Weighted clusters for a compass-type model on the J₁–J₂ face-centred cubic lattice, K = (−1, −0.2)

Spins 1/2 with Pauli matrices σ = (X, Y, Z) sit on the infinite J₁–J₂ face-centred cubic lattice. Its 3D cell has one site (A), and A(1,0,0) is A shifted by (1,0,0) cells. Each cell's nine bonds form two symmetry classes:
class 1, K₁ = −1: x-bonds A–A(1,0,0), A–A(0,1,0), A–A(0,0,1), A–A(1,−1,0), A–A(1,0,1), A–A(0,1,1) (first neighbours, making a connected net)
class 2, K₂ = −0.2: y-bonds A–A(1,1,1), A–A(1,−1,1), A–A(1,−1,−1) (second neighbours, making separate nets)
H = Σ K σᵞᵢσᵞⱼ counts each bond once. Here γ is the bond's own axis. Bound the ground-state energy per site, e.

Bounds are rounded outwards (lower ones down, upper ones up), and a tiny safety margin can shift even round values. Gaps and percentages come from the printed numbers.

Let k₁, k₂ be the means of ⟨σᵞσᵞ⟩ over each class. Then e = −6k₁ − 0.6 k₂. A site's half of its bonds splits by axis into anticommuting sums, with norms (6, 0.6) at A. Their squares add, so e ≥ −√(6² + 0.6²) ≥ −6.0300.

Any state bounds e from above. These repeat a unit along the given cell vectors, perhaps with commuting or disjoint gates on top, so that interval arithmetic can evaluate them on the infinite lattice.
optimized unit | repeated by | e ≤
one unentangled spin | (1,0,0) (0,1,0) (0,0,1) | −6 + 10⁻⁶
one spin with 9 commuting gates exp(−iθSᶻSᶻ), one a bond, in local axes | (1,0,0) (0,1,0) (0,0,1) | −6.0024
one 16-site cluster | (3,−1,1) (1,1,3) (0,2,0) | −6.0006
one 16-site cluster joined by four 4-site gates | (3,−1,0) (1,−2,1) (0,2,2) | −6.0007

For Anderson's cluster bound, spread one cell's total couplings, −6 for k₁ and −0.6 for k₂, over the matching terms in a cluster, to make an operator W. Averaged over its symmetry copies, ⟨W⟩ = e in the ground state, so e ≥ λ for its lowest eigenvalue λ. The weights can be tuned, and other terms added with weights that cancel over equivalent places, since neither changes that average. These are five of 50 clusters tried with tuned weights, each the best trade-off of bound and simplicity in its size range:
I, a triangle with two of its 34 neighbours: A, A(1,0,0), A(0,−1,−1), A(1,1,1), A(−1,−1,−1)
II, a class-2 square with one of its 49 neighbours and two further sites: A, A(1,1,1), A(2,0,0), A(1,−1,−1), A(1,0,0), A(0,1,−1), A(2,−1,1)
III, a class-2 square with five of its 49 neighbours: A, A(1,1,1), A(2,0,0), A(1,−1,−1), A(1,0,0), A(0,1,1), A(0,−1,−1), A(2,1,1), A(2,−1,−1)
IV, a 5-site simplex with five of its 38 neighbours: A, A(1,0,0), A(0,0,−1), A(1,−1,0), A(0,−1,−1), A(1,−1,−1), A(1,1,1), A(1,−1,1), A(−1,1,−1), A(−1,−1,−1)
V, A with twelve of its 18 neighbours: A, A(1,0,0), A(−1,0,0), A(0,1,0), A(0,−1,0), A(0,0,1), A(0,0,−1), A(1,−1,0), A(−1,1,0), A(1,0,1), A(−1,0,−1), A(0,1,1), A(0,−1,−1)

The table has certified lower bounds on e, with the number of free weights in brackets. The gap is from a row's best bound to the best trial state's energy, relative to that energy's magnitude, 6.0024.
cluster | sites | bonds by class | equal weights | tuned weights | added pair terms | added four-site terms | gap | seconds
I | 5 | 4+3 | −6.0123 | −6.0106 (2) | −6.0079 (6) | −6.0078 (12) | 0.090% | 0.1
II | 7 | 4+6 | −6.0105 | −6.0105 (1) | −6.0076 (3) | none free | 0.087% | 0.6
III | 9 | 12+8 | −6.0076 | −6.0052 (2) | −6.0039 (9) | −6.0039 (81) | 0.025% | 0.9
IV | 10 | 16+7 | −6.0111 | −6.0033 (5) | −6.0032 (18) | not run | 0.013% | 0.9
V | 13 | 36+12 | −6.0091 | −6.0076 (1) | −6.0076 (3) | not run | 0.087% | 3
On IV, tuned weights close 90% of the gap from −6.0111 and added pair terms 1.1%.

Number the sites of I from 1 to 5. Each row's terms share its weight evenly.
for | terms | equal weight | mean in a ground state of that W | tuned weight
k₁ | 1–2, 1–3 | −3 | 0.998 | −5.6
k₁ | 2–4, 3–5 | −3 | 0.998 | −0.4
k₂ | 1–4, 1–5 | −0.4 | 0.045 | −0.4
k₂ | 2–3 | −0.2 | 0.034 | −0.2
Equal weights let k₂ be 0.034 on 2–3 but 0.045 on the equivalent 1–4. Tuning gives these two terms the weights −0.20 and −0.20, and both means become 0.036 in a mixture of the tuned W's lowest states. With these rounded weights, interval Cholesky factorization proves W ≥ −6.0106, so e ≥ −6.0106.

That optimum still tells apart operators that the lattice makes equivalent. Added terms equalize the set below, the best of up to four tried, using one of the four further free weights.
added terms | mean beforehand | weight
X₁X₄, X₁X₅ | 0.999 | −2.88
X₂X₃ | 1.000 | 2.88
The four earlier weights are now −8.42, 2.42, −0.45, −0.15. With this rounding, W ≥ −6.0079, so e ≥ −6.0079, a gain of 0.0027.

The best lower bound is the table's entry for IV with added pair terms, whose certificate isn't printed. So −6.0032 ≤ e ≤ −6.0024.

Retuning cluster IV, without added terms, at other values of K₂ gives these bounds, beside its uncertified means:
K₂ | e ≥ | k₁ | k₂
−0.8 | −6.0747 | 0.98 | 0.08
−0.6 | −6.0370 | 0.99 | 0.05
−0.4 | −6.0147 | 1.00 | 0.03
0 | −6.0001 | 1.00 | 0.00
0.2 | −6.0033 | 1.00 | −0.01
0.6 | −6.0370 | 0.99 | −0.05
Used as a trial state at another K₂, the original ground state has energy e + (3k₂)(K₂ + 0.2), which can't be below that row's bound. Since e ≤ −6.0024, K₂ = 0 gives k₂ ≥ (−6.0001 + 6.0024)/0.6 ≥ 0.003 and K₂ = −0.4 gives k₂ ≤ (−6.0147 + 6.0024)/(−0.6) ≤ 0.021.